A lower bound worked in full for GeH₃ with Ge–H1 at 3.1 Å, (3e, 3o)

The model geometry is C3v, with these bond lengths in Å: each Ge–H 1.54. Angle: H1–Ge–H2 111°. From there Ge–H1 is set to 3.1 Å, the pieces moving rigidly. H is the Coulomb Hamiltonian of 3 electrons in the 3 natural orbitals of a ²A′ CASSCF/cc-pVDZ solution, with 16 inner orbitals (11 a′, 5 a″) kept full.

Orbitals (Cs labels; main atomic weights):
1 (a′): on Ge; Ge 4s 52%, Ge 4p 44%
2 (a′): H1 1s
3 (a′): Ge 4p

With E_pq = Σ_σ a†_pσ a_qσ, and leaving out the constant energy of the nuclei and inner orbitals, H = Σ h_pq E_pq + ½ Σ (pq|rs)(E_pq E_rs − δ_qr E_ps). The integrals below, rounded to whole millihartrees (mEh), define this finite model, whose lower bounds say nothing about the continuum. Those not related to them by permutation symmetry are zero.
h₁₁ = −990, h₂₂ = −874, h₃₃ = −761, h₁₂ = 19, h₁₃ = 36, h₂₃ = −17
(11|11) = 417, (22|22) = 598, (33|33) = 414, (11|22) = 205, (11|33) = 390, (22|33) = 204
(12|12) = 16, (13|13) = 87, (23|23) = 14
(11|12) = 32, (11|13) = −6, (11|23) = 20, (12|13) = 13, (12|22) = −59, (12|23) = 12, (12|33) = 27, (13|22) = −25, (13|23) = 13, (13|33) = −6, (22|23) = −60, (23|33) = 22

Enclose its lowest doublet energy E by a trial state and a certificate short enough to check.

Energy bounds are rounded outwards (lower ones down, upper ones up), and floors on eigenvalues and the certificate's constant are rounded down. Gaps come from the printed energies.

The determinant Φ with occupations |210⟩ has E₀ = 2h₁₁ + h₂₂ + (11|11) + 2(11|22) − (12|12) = −2043. These orthogonal functions have its spin:
E₃₁²Φ/2, with coupling to Φ (13|13) = 87, lies −2h₁₁ + 2h₃₃ − (11|11) + (33|33) − 2(11|22) + 2(22|33) + (12|12) − (23|23) = 455 above it
E₂₁E₃₂Φ, with squared norm 2 and coupling to Φ −h₁₃ − (11|13) + 2(12|23) − (13|22) = 19
E₂₁E₃₁Φ, with coupling to Φ (12|13) = 13
E₃₁E₃₂Φ, with coupling to Φ (13|23) = 13
On Φ and these, H − E₀ has the lower triangle [0; 87, 455; 19, −17, 365; 13, −55, 39, 526; 13, −60, 38, −12, 638]. The coefficients 1, −0.19, −0.05, −0.04, −0.04 give E ≤ −2043 − 19.641/1.0443 ≤ −2061.80. Full CI, which is numerically exact, gives E ≤ −2062.346, so the correlation energy E₀ − E is 19.346 mEh.

On 3 electrons, H is a sum over pairs of K = (h + h′)/2 + v, where h and h′ act on the pair's two electrons and v is their repulsion. A doublet has on average 1.5 singlet and 1.5 triplet pairs. Each costs at least K's lowest eigenvalue for its spin (the D condition). The normalized pair 11 has 2×(−990)/2 + 417 = −573.0, and 12 has (−990 − 874)/2 + 205 ± 16. Here are K's blocks, as rounded lower triangles, each with a floor on its eigenvalues that was proved by exact elimination.
Singlet 11, 12, 13, 22, 23, 33: [−573.0; 58.7, −711.0; 17.0, 24.5, −398.5; 16.0, −70.0, 17.0, −276.0; 18.4, 5.0, 49.5, −96.9, −599.5; 87.0, 18.4, 17.0, 14.0, 19.1, −347.0] ≥ −747.8
Triplet 12, 13, 23: [−743.0; −1.5, −572.5; 19.0, 23.5, −627.5] ≥ −746.3
So E ≥ −1.5×747.8 − 1.5×746.3 ≥ −2241.2, a gap of 925% of the correlation energy.

Holes give the Q condition. The full shell has the Fock elements F₁₁ = −990 + 417 + 2×205 − 16 + 2×390 − 87 = 514, F₂₂ = −874 + 598 + 2×205 − 16 + 2×204 − 14 = 512, F₃₃ = −761 + 414 + 2×390 − 87 + 2×204 − 14 = 740, F₁₂ = 33, F₁₃ = −38 and F₂₃ = −28, and the energy tr(h + F) = −859. Its 3 holes have −F for h and the same repulsion, and form 1.5 singlet and 1.5 triplet pairs.
Singlet 11, 12, 13, 22, 23, 33: [−97.0; 21.9, −292.0; 18.4, 47.0, −150.0; 16.0, −106.8, 17.0, 86.0; 18.4, 6.0, 23.5, −65.1, −408.0; 87.0, 18.4, 18.4, 14.0, 50.9, −326.0] ≥ −444.7
Triplet 12, 13, 23: [−324.0; 21.0, −324.0; 18.0, −2.5, −436.0] ≥ −439.2
So E ≥ −859 − 1.5×444.7 − 1.5×439.2 ≥ −2184.9, a gap of 633%.

Subtracting squares first does better. Let γ_pq = ⟨E_pq⟩ and Γ_pq,rs = Σ_στ ⟨a†_pσ a†_qτ a_sτ a_rσ⟩ = Γ_qp,sr = Γ_rs,pq in a real state, so that ⟨H⟩ = Σ h_pq γ_pq + ½ Σ (pr|qs) Γ_pq,rs. ‖B‖² is ⟨B†B⟩ summed over any spin components, P†_pq = a†_p↑a†_q↓ + a†_q↑a†_p↓ (one term if p = q), and σ_pq = a†_p σ a_q with Pauli's matrices.
s₁ = ‖P†₂₂ − 0.2P†₁₂ − 0.03P†₂₃‖² = 1.0818 − 0.04γ₁₁ − 1.0409γ₂₂ − 0.0009γ₃₃ + 0.4γ₁₂ − 0.012γ₁₃ + 0.06γ₂₃ + 0.04Γ₁₂,₁₂ + 0.04Γ₁₂,₂₁ + 0.5Γ₂₂,₂₂ + 0.0009Γ₂₃,₂₃ + 0.0009Γ₂₃,₃₂ − 0.4Γ₁₂,₂₂ + 0.012Γ₁₂,₂₃ + 0.012Γ₁₂,₃₂ − 0.06Γ₂₂,₂₃
s₂ = ‖P†₁₁ + 0.27P†₁₂ + 0.21P†₃₃ + 0.07P†₂₃‖² = 1.1997 − 1.0729γ₁₁ − 0.0778γ₂₂ − 0.049γ₃₃ − 0.54γ₁₂ − 0.0378γ₁₃ − 0.0294γ₂₃ + 0.5Γ₁₁,₁₁ + 0.0729Γ₁₂,₁₂ + 0.0729Γ₁₂,₂₁ + 0.0049Γ₂₃,₂₃ + 0.0049Γ₂₃,₃₂ + 0.02205Γ₃₃,₃₃ + 0.54Γ₁₁,₁₂ + 0.14Γ₁₁,₂₃ + 0.21Γ₁₁,₃₃ + 0.0378Γ₁₂,₂₃ + 0.0378Γ₁₂,₃₂ + 0.1134Γ₁₂,₃₃ + 0.0294Γ₂₃,₃₃
s₃ = ‖P†₁₃ + 0.89P†₂₂ + 0.59P†₁₁ + 0.13P†₃₃‖² = 3.1571 − 1.3481γ₁₁ − 0.7921γ₂₂ − 1.0169γ₃₃ − 1.44γ₁₃ + 0.17405Γ₁₁,₁₁ + Γ₁₃,₁₃ + Γ₁₃,₃₁ + 0.39605Γ₂₂,₂₂ + 0.00845Γ₃₃,₃₃ + 1.18Γ₁₁,₁₃ + 0.5251Γ₁₁,₂₂ + 0.0767Γ₁₁,₃₃ + 1.78Γ₁₃,₂₂ + 0.26Γ₁₃,₃₃ + 0.1157Γ₂₂,₃₃
s₄ = ‖P†₁₃ + 0.24P†₁₂‖² = 2.1152 − 1.0576γ₁₁ − 0.0576γ₂₂ − γ₃₃ − 0.48γ₂₃ + 0.0576Γ₁₂,₁₂ + 0.0576Γ₁₂,₂₁ + Γ₁₃,₁₃ + Γ₁₃,₃₁ + 0.48Γ₁₂,₁₃ + 0.48Γ₁₂,₃₁
s₅ = ‖σ₁₃ − 0.19σ₃₁ − 0.08σ₂₂ − 0.03σ₂₁‖² = 0.111γ₁₁ + 0.0192γ₂₂ + 3γ₃₃ + 0.0144γ₁₂ − 0.0018Γ₁₂,₁₂ − 0.0009Γ₁₂,₂₁ − 2.0722Γ₁₃,₁₃ − 1.0361Γ₁₃,₃₁ − 0.0192Γ₂₂,₂₂ + 0.18Γ₁₁,₂₃ + 1.14Γ₁₁,₃₃ − 0.0228Γ₁₂,₁₃ − 0.0144Γ₁₂,₂₂ + 0.2592Γ₁₂,₂₃ − 0.0114Γ₁₂,₃₁ + 0.1296Γ₁₂,₃₂
s₆ = ‖P†₂₂ − 0.92P†₁₁ − 0.31P†₁₃ − 0.19P†₃₃‖² = 2.0747 − 0.9425γ₁₁ − γ₂₂ − 0.1322γ₃₃ − 0.6882γ₁₃ + 0.4232Γ₁₁,₁₁ + 0.0961Γ₁₃,₁₃ + 0.0961Γ₁₃,₃₁ + 0.5Γ₂₂,₂₂ + 0.01805Γ₃₃,₃₃ + 0.5704Γ₁₁,₁₃ − 0.92Γ₁₁,₂₂ + 0.1748Γ₁₁,₃₃ − 0.62Γ₁₃,₂₂ + 0.1178Γ₁₃,₃₃ − 0.19Γ₂₂,₃₃

In ⟨H⟩ − 275.9s₁ − 88.5s₂ − 40s₃ − 33.1s₄ − 36.7s₅ − 4s₆, these coefficients change:
constant: −1.0818×275.9 − 1.1997×88.5 − 3.1571×40 − 2.1152×33.1 − 2.0747×4 ≥ −609.24
γ₁₁: −990 + 0.04×275.9 + 1.0729×88.5 + 1.3481×40 + 1.0576×33.1 − 0.111×36.7 + 0.9425×4 ≈ −795.39
γ₂₂: −874 + 1.0409×275.9 + 0.0778×88.5 + 0.7921×40 + 0.0576×33.1 − 0.0192×36.7 + 4 ≈ −543.04
γ₃₃: −761 + 0.0009×275.9 + 0.049×88.5 + 1.0169×40 + 33.1 − 3×36.7 + 0.1322×4 ≈ −792.21
γ₁₂: 38 − 0.4×275.9 + 0.54×88.5 − 0.0144×36.7 ≈ −25.1
γ₁₃: 72 + 0.012×275.9 + 0.0378×88.5 + 1.44×40 + 0.6882×4 ≈ 139.01
γ₂₃: −34 − 0.06×275.9 + 0.0294×88.5 + 0.48×33.1 ≈ −32.06
Γ₁₁,₁₁: 208.5 − 0.5×88.5 − 0.17405×40 − 0.4232×4 ≈ 155.6
Γ₁₂,₁₂: 205 − 0.04×275.9 − 0.0729×88.5 − 0.0576×33.1 + 0.0018×36.7 ≈ 185.67
Γ₁₂,₂₁: 16 − 0.04×275.9 − 0.0729×88.5 − 0.0576×33.1 + 0.0009×36.7 ≈ −3.36
Γ₁₃,₁₃: 390 − 40 − 33.1 + 2.0722×36.7 − 0.0961×4 ≈ 392.57
Γ₁₃,₃₁: 87 − 40 − 33.1 + 1.0361×36.7 − 0.0961×4 ≈ 51.54
Γ₂₂,₂₂: 299 − 0.5×275.9 − 0.39605×40 + 0.0192×36.7 − 0.5×4 ≈ 143.91
Γ₂₃,₂₃: 204 − 0.0009×275.9 − 0.0049×88.5 ≈ 203.32
Γ₂₃,₃₂: 14 − 0.0009×275.9 − 0.0049×88.5 ≈ 13.32
Γ₃₃,₃₃: 207 − 0.02205×88.5 − 0.00845×40 − 0.01805×4 ≈ 204.64
Γ₁₁,₁₂: 64 − 0.54×88.5 = 16.21
Γ₁₁,₁₃: −12 − 1.18×40 − 0.5704×4 ≈ −61.48
Γ₁₁,₂₂: 16 − 0.5251×40 + 0.92×4 ≈ −1.32
Γ₁₁,₂₃: 26 − 0.14×88.5 − 0.18×36.7 ≈ 7
Γ₁₁,₃₃: 87 − 0.21×88.5 − 0.0767×40 − 1.14×36.7 − 0.1748×4 ≈ 22.81
Γ₁₂,₁₃: 40 − 0.48×33.1 + 0.0228×36.7 ≈ 24.95
Γ₁₂,₂₂: −118 + 0.4×275.9 + 0.0144×36.7 ≈ −7.11
Γ₁₂,₂₃: 24 − 0.012×275.9 − 0.0378×88.5 − 0.2592×36.7 ≈ 7.83
Γ₁₂,₃₁: 26 − 0.48×33.1 + 0.0114×36.7 ≈ 10.53
Γ₁₂,₃₂: −50 − 0.012×275.9 − 0.0378×88.5 − 0.1296×36.7 ≈ −61.41
Γ₁₂,₃₃: 26 − 0.1134×88.5 ≈ 15.96
Γ₁₃,₂₂: 24 − 1.78×40 + 0.62×4 = −44.72
Γ₁₃,₃₃: −12 − 0.26×40 − 0.1178×4 ≈ −22.87
Γ₂₂,₂₃: −120 + 0.06×275.9 ≈ −103.45
Γ₂₂,₃₃: 14 − 0.1157×40 + 0.19×4 ≈ 10.13
Γ₂₃,₃₃: 44 − 0.0294×88.5 ≈ 41.4
Sharing each, unrounded, among its equal moments gives new integrals, and a new K.
Singlet 11, 12, 13, 22, 23, 33: [−484.20; 2.59, −486.90; 5.67, 9.72, −349.69; −1.32, −13.90, −31.62, −255.22; 4.95, 7.96, 33.73, −84.48, −450.99; 22.81, 11.29, 32.97, 10.13, 17.94, −382.93] ≥ −489.20
Triplet 12, 13, 23: [−480.18; −0.81, −452.77; −0.13, 7.73, −477.63] ≥ −480.23
So E ≥ −609.24 − 1.5×489.20 − 1.5×480.23 ≥ −2063.39, a gap of 5.4%, and with the short trial state −2063.39 ≤ E ≤ −2061.80.

What each square buys, with the weights optimized afresh each time:
square | E ≥ with those up to it | E ≥ with all but it
s₁ | −2101.6 | −2134.6
s₂ | −2084.8 | −2073.5
s₃ | −2070.3 | −2076.7
s₄ | −2066.4 | −2070.0
s₅ | −2064.3 | −2065.4
s₆ | −2063.3 | −2064.3

A semidefinite program over all squares of aa, a†a† and a†a (DQG) certifies −2062.569 (a gap of 1.2%, in 0.01 s). Adding T1 and T2′, the sums of two squares of cubic operators whose three-electron terms cancel, gives −2062.347 (exact but for rounding).